Building Bazley's bound for ¹Ag, ³Bu and ¹Bu in He₄⁶⁺ (trans chain, R = 1.25 bohr)

Two electrons move in the continuum around fixed nuclei: He(1), He(2), He(3) and He(4) form a chain with bonds R, bond angles of 120° and a dihedral angle of 180°, where R = 1.25. In atomic units Ĥ = h₁ + h₂ + 1/r₁₂, with h = −∇²/2 − 2/r_He(1) − 2/r_He(2) − 2/r_He(3) − 2/r_He(4). Energies omit the nuclear repulsion, 3·4/1.25 + 2·4/2.165 + 4/3.307 ≈ 14.505. The point group is C2h, with He(1) at (1.25, 1.08, 0), He(2) at (0.63, 0, 0), He(3) at (−0.63, 0, 0) and He(4) at (−1.25, −1.08, 0). In each of the sectors ¹Ag (totally symmetric), ³Bu (transforming like x) and ¹Bu, the levels are E₀ ≤ E₁ ≤ …, with each multiplet counted once. Which configurations carry the lower bound on E₀?

Bounds are rounded outwards (lower ones down, upper ones up). Gaps and percentages come from the printed numbers.

The states of h below −1.95 are counted by the eigenvalues above 1 of its Birman–Schwinger kernel. Expanding that in 1540 Sturmians, with a bound on the rest, shows that eigenvalue number 18 is at most 0.977, so there are only 17: 6×ag + 6×bu + 3×au + 2×bg. Gaussian orbitals |i⟩ approximate those, and 4×ag + 3×bu + 2×bg + au more, marked °, allow for correlation. Bounds on their residuals prove h ≥ Σ eᵢ|i⟩⟨i| − 1.95(1 − P), where P projects on all 27. These are the main ones used below, with their radius about the centre of charge, their mean inverse distance from each kind of centre (which shows where they sit) and their e:

orbital | √⟨r²⟩ | ⟨1/r_He(1)⟩ | ⟨1/r_He(2)⟩ | e
1ag | 0.944 | 0.69 | 1.46 | −6.530
1bu | 1.32 | 0.92 | 1.17 | −5.664
2ag | 1.69 | 1.21 | 0.77 | −4.723
2bu | 1.46 | 0.86 | 1.07 | −4.438
3bu | 1.7 | 0.71 | 0.80 | −3.320
3ag | 1.8 | 0.59 | 0.73 | −3.099
4ag | 2.0 | 0.48 | 0.65 | −2.958
7bu° | 2.0 | 0.61 | 0.96 | −1.684
8ag° | 2.0 | 0.53 | 0.90 | −1.587

Without repulsion a configuration has its bare energy, the sum of its e. A state with an electron outside P is only known to lie above −6.530 − 1.95 = −8.480, a ceiling on every bound from these orbitals. Bazley's projection restores part of the repulsion: by Cauchy–Schwarz, 1/r₁₂ is at least the operator that is (Q r₁₂ Q)⁻¹ on a set Q of configurations and 0 elsewhere, so that replacement lowers every level. A bound is set either by an eigenvalue of the matrix inside Q or by something left outside. Q starts from the lowest configuration. Each later step adds the lowest one outside if that holds the bound down, and otherwise the one that gains most at that step. The first few give a certificate: with their bare energies D on a diagonal and a rounded matrix M ≥ Q r₁₂ Q, completing squares in D + M⁻¹ − x leaves as many negative ones as there are eigenvalues below x. That is done with the exact M⁻¹ and shown rounded, without terms under 0.0005, and rounding M and x can leave it a little below the table's row for the same configurations. The conclusions use each table's last row, and not these short certificates.

¹Ag has 10·11/2 (ag⊗ag) + 9·10/2 (bu⊗bu) + 4·5/2 (au⊗au) + 4·5/2 (bg⊗bg) = 120 configurations. From above, 256 correlated Gaussians give −12.0725, which leaves 0.9875 to recover from bare (1ag)².

added to Q | its bare energy | bound set by | E₀ ≥ | recovered
(1ag)² | −6.530 − 6.530 = −13.060 | Q's matrix | −12.232 | 83.8%
(1bu)² | −5.664 − 5.664 = −11.328 | Q's matrix | −12.203 | 86.8%
1ag 2ag | −6.530 − 4.723 = −11.253 | Q's matrix | −12.184 | 88.7%
1ag 4ag | −6.530 − 2.958 = −9.488 | Q's matrix | −12.172 | 89.9%
1ag 8ag° | −6.530 − 1.587 = −8.117 | Q's matrix | −12.164 | 90.7%
1bu 2bu | −5.664 − 4.438 = −10.102 | Q's matrix | −12.159 | 91.2%
(2bu)² | −4.438 − 4.438 = −8.876 | Q's matrix | −12.154 | 91.7%
all 120 |  | Q's matrix | −12.117 | 95.5%

For the first three, with x = −12.186:

rows of M | rows of M⁻¹, to four decimals | diagonal of D + M⁻¹ − x
1.208  −0.340  0.311 | 0.9025  0.1517  −0.1242 | 0.0285
−0.340  1.665  −0.437 | 0.1517  0.6688  0.1420 | 1.5268
0.311  −0.437  1.726 | −0.1242  0.1420  0.6377 | 1.5707

The quadratic form is about 1.571(v₃ − 0.079v₁ + 0.090v₂)² + 1.514(v₂ + 0.108v₁)² + 0.0011v₁². Outside Q nothing is below 1bu 2bu at −10.102, so E₀ ≥ −12.186, against the table's −12.184.

³Bu has 10·9 (ag⊗bu) + 4·4 (au⊗bg) = 106 configurations. From above, 256 correlated Gaussians give −11.5835, which leaves 0.6105 to recover from bare 1ag 1bu.

added to Q | its bare energy | bound set by | E₀ ≥ | recovered
1ag 1bu | −6.530 − 5.664 = −12.194 | Q's matrix | −11.644 | 90.1%
1bu 2ag | −5.664 − 4.723 = −10.387 | Q's matrix | −11.623 | 93.5%
1ag 3bu | −6.530 − 3.320 = −9.850 | Q's matrix | −11.618 | 94.3%
2ag 3bu | −4.723 − 3.320 = −8.043 | Q's matrix | −11.615 | 94.8%
1ag 2bu | −6.530 − 4.438 = −10.968 | Q's matrix | −11.613 | 95.2%
1bu 3ag | −5.664 − 3.099 = −8.763 | Q's matrix | −11.611 | 95.5%
1bu 4ag | −5.664 − 2.958 = −8.622 | Q's matrix | −11.609 | 95.8%
all 106 |  | Q's matrix | −11.594 | 98.3%

For the first three, with x = −11.619:

rows of M | rows of M⁻¹, to four decimals | diagonal of D + M⁻¹ − x
1.819  −0.462  −0.208 | 0.5845  0.1124  0.0546 | 0.0095
−0.462  2.305  0.201 | 0.1124  0.4597  −0.0380 | 1.6917
−0.208  0.201  1.814 | 0.0546  −0.0380  0.5617 | 2.3307

The quadratic form is about 2.331(v₃ + 0.023v₁ − 0.016v₂)² + 1.691(v₂ + 0.067v₁)² + 0.0007v₁². Outside Q nothing is below 1ag 2bu at −10.968, so E₀ ≥ −11.619, against the table's −11.618.

¹Bu has 10·9 (ag⊗bu) + 4·4 (au⊗bg) = 106 configurations. From above, 256 correlated Gaussians give −11.1497, which leaves 1.0443 to recover from bare 1ag 1bu.

added to Q | its bare energy | bound set by | E₀ ≥ | recovered
1ag 1bu | −6.530 − 5.664 = −12.194 | Q's matrix | −11.315 | 84.2%
1ag 3bu | −6.530 − 3.320 = −9.850 | Q's matrix | −11.291 | 86.5%
1ag 2bu | −6.530 − 4.438 = −10.968 | Q's matrix | −11.278 | 87.7%
2ag 2bu | −4.723 − 4.438 = −9.161 | Q's matrix | −11.271 | 88.4%
1ag 7bu° | −6.530 − 1.684 = −8.214 | Q's matrix | −11.264 | 89.1%
1bu 4ag | −5.664 − 2.958 = −8.622 | Q's matrix | −11.258 | 89.6%
1bu 8ag° | −5.664 − 1.587 = −7.251 | Q's matrix | −11.253 | 90.1%
all 106 |  | Q's matrix | −11.204 | 94.8%

For the first three, with x = −11.279:

rows of M | rows of M⁻¹, to four decimals | diagonal of D + M⁻¹ − x
1.138  −0.270  −0.289 | 0.9556  0.1361  0.1754 | 0.0406
−0.270  1.729  0.129 | 0.1361  0.6016  −0.0260 | 2.0306
−0.289  0.129  1.474 | 0.1754  −0.0260  0.7151 | 1.0261

The quadratic form is about 2.031(v₂ + 0.067v₁ − 0.013v₃)² + 1.026(v₃ + 0.173v₁)² + 0.0009v₁². Outside Q nothing is below 1bu 2ag at −10.387, so E₀ ≥ −11.279, against the table's −11.278.

Taking out of the full Q every configuration with an orbital of one symmetry lowers the bounds by:

orbitals | ¹Ag | ³Bu | ¹Bu
ag | 0.943 (to bare (1ag)²) | 0.600 (to bare 1ag 1bu) | 0.990 (to bare 1ag 1bu)
bu | 0.053 | 0.600 (to bare 1ag 1bu) | 0.990 (to bare 1ag 1bu)
au | 0.006 | 0.001 | 0.007
bg | 0.001 | 0.001 | 0.007

The full bounds took 21 s. In the vector that attains each (uncertified), the slack comes from the projected repulsion and from replacing h by e. Those two parts reach from the unrounded bound up to that vector's own true energy, and so need not add up to the gap to the Gaussians' upper bound. That gap is also given relative to the ionization energy (the ion's ground energy, from a separate trial function, less this level's upper bound: −6.528 + 12.072 = 5.544 for ¹Ag, −6.528 + 11.583 = 5.055 for ³Bu, −6.528 + 11.149 = 4.621 for ¹Bu).

sector | leading weights | true − projected repulsion | ⟨h₁ + h₂⟩ − bare | gap
¹Ag | (1ag)² 0.960, (1bu)² 0.021, 1ag 2ag 0.014 | 0.9130 − 0.8646 = 0.0484 | 0.0043 | 0.0445 (0.80%)
³Bu | 1ag 1bu 0.989, 1bu 2ag 0.0063, 1ag 2bu 0.0029 | 0.5864 − 0.5799 = 0.0065 | 0.0042 | 0.0105 (0.21%)
¹Bu | 1ag 1bu 0.942, 1ag 2bu 0.041, 1ag 3bu 0.0074 | 0.9579 − 0.8967 = 0.0612 | 0.0051 | 0.0543 (1.2%)